The one-dimensional exponential model of H₄

Four electrons on a continuous line repel by w(r) = exp(−r/3), in atomic units. Fixed nuclei of charges 1, 1, 1 and 1 at x = −4, −1.5, 1 and 4 attract each with v(x) = −exp(−|x + 4|/3) − exp(−|x + 1.5|/3) − exp(−|x − 1|/3) − exp(−|x − 4|/3). E is the lowest triplet. Nuclear repulsion is not included.

Bounds, including those on v, orbital energies and Onsager's cost, are rounded outwards (lower ones down, upper ones up). Gaps and the percentage recovered come from the printed numbers.

Cutting the line at ±15 with Neumann conditions can only lower E, and v ≥ −0.044 outside. With one, two, three or four electrons out there, their repulsion dropped and the rest bounded as below, the energy is at least −3.936 − 0.044 = −3.980, −3.087 − 2 × 0.044 = −3.175, −1.801 − 3 × 0.044 = −1.933 or −4 × 0.044 = −0.176. So a lower bound for |x| < 15 holds on the whole line, up to −3.980.

At the nuclei, v(−4) = −1 − exp(−5/6) − exp(−5/3) − exp(−8/3) = −1.693, v(−1.5) = −exp(−5/6) − 1 − exp(−5/6) − exp(−11/6) = −2.029, v(1) = −exp(−5/3) − exp(−5/6) − 1 − exp(−1) = −1.991 and v(4) = −exp(−8/3) − exp(−11/6) − exp(−1) − 1 = −1.597. Inside the cuts, orbitals 1 to 5 have energies of at least −1.801, −1.564, −1.326, −1.123, −0.831. Dropping w gives E ≥ −2 × 1.801 − 1.564 − 1.326 = −6.492.

Onsager: w is positive definite, so the four electrons with countercharges 0.8, 0.9, 0.9 and 0.8 at −4, −1.5, 1 and 4 have energy ≥ 0, self-terms included. In place of their repulsion, v becomes −0.2 exp(−|x + 4|/3) − 0.1 exp(−|x + 1.5|/3) − 0.1 exp(−|x − 1|/3) − 0.2 exp(−|x − 4|/3), at a cost of ½(4 + 0.8² + 0.9² + 0.9² + 0.8²)w(0) + 1.53w(2.5) + 0.72w(3) + 0.72w(5) + 0.72w(5.5) + 0.64w(8) ≤ 4.676. The new levels inside the cuts give E ≥ −2 × 0.222 − 0.157 − 0.072 − 4.676 = −5.349, recovering 54% of w's effect (about 2.13).

A preliminary trial state gives E ≤ −4.35. Bazley's inequality w ≥ P[P(w + c)⁻¹P]⁻¹P − c holds for any projection P and shift c > 0. If P keeps the orbital products with energy under the cutoff −4.35 + 6c, all others stay at or above −4.35, and a finite matrix gives the bound. Projected singly, the pairs in the orbitals (1,1,2,3), even or odd under exchange, would trade means for harmonic means:
pair | number | ⟨w⟩ | 1/⟨1/(w + 0.05)⟩ − 0.05
(1,1) even | 1 | 0.624 | 0.538
(1,2) odd | 1.5 | 0.500 − 0.129 ≈ 0.371 | 0.312
(1,2) even | 0.5 | 0.500 + 0.129 ≈ 0.629 | 0.539
(1,3) odd | 1.5 | 0.403 − 0.048 ≈ 0.355 | 0.294
(1,3) even | 0.5 | 0.403 + 0.048 ≈ 0.451 | 0.303
(2,3) odd | 1 | 0.409 − 0.121 ≈ 0.288 | 0.186
First order is about −6.492 + 0.624 + 1.5 × 0.371 + 0.5 × 0.629 + 1.5 × 0.355 + 0.5 × 0.451 + 0.288 ≈ −3.951. The cutoff −4.05 keeps 347 triplets and gives −4.362. The best trial state's main configurations in the first eight orbitals have these uncertified weights.
orbitals | energy | in that matrix's lowest state | in the best trial state
(1,1,2,3) | −2 × 1.801 − 1.564 − 1.326 = −6.492 | 0.4147 | 0.4119
(1,1,3,4) | −2 × 1.801 − 1.326 − 1.123 = −6.051 | 0.2201 | 0.2201
(1,1,2,5) | −2 × 1.801 − 1.564 − 0.831 = −5.997 | 0.1243 | 0.1243
(1,1,4,5) | −2 × 1.801 − 1.123 − 0.831 = −5.556 | 0.0503 | 0.0507
(1,1,2,4) | −2 × 1.801 − 1.564 − 1.123 = −6.289 | 0.0301 | 0.0298
(1,2,3,3) | −1.801 − 1.564 − 2 × 1.326 = −6.017 | 0.0251 | 0.0251
(2,2,3,4) | −2 × 1.564 − 1.326 − 1.123 = −5.577 | 0.0213 | 0.0218
all others | – | 0.1141 | 0.1163

Rayleigh–Ritz with walls at ±15 gives upper bounds, and gaps are relative to w's effect, 2.13.
c | cutoff | Neumann states | lower | upper | gap | time
0.05 | −4.05 | 347 | −4.3612 | −4.3578 | 0.16% | 0.26 s
0.2 | −3.15 | 1152 | −4.3599 | −4.3585 | 0.066% | 1.5 s
So −4.3599 ≤ E ≤ −4.3585. The trial state has ⟨Σw⟩ ≈ 1.78 and largest natural occupations 1.904, 1.020, 0.977, 0.087, with 1.01, 1.00, 0.99 and 1.00 electrons nearest to x = −4, −1.5, 1 and 4.

Moving the four nuclei gives:
spacings | nuclear repulsion | that plus E
1.5, 1.5, 2 | 2.5946 | [−2.5947, −2.5916]
2, 2, 2.5 | 2.0627 | [−2.6807, −2.6782]
2.5, 2.5, 3 | 1.65531 | [−2.7046, −2.7031]
3, 3, 3.5 | 1.3392 | [−2.7015, −2.6999]
4, 4, 4.5 | 0.8941 | [−2.6762, −2.6750]
So along this path the total has a local minimum between (2, 2, 2.5) and (3, 3, 3.5).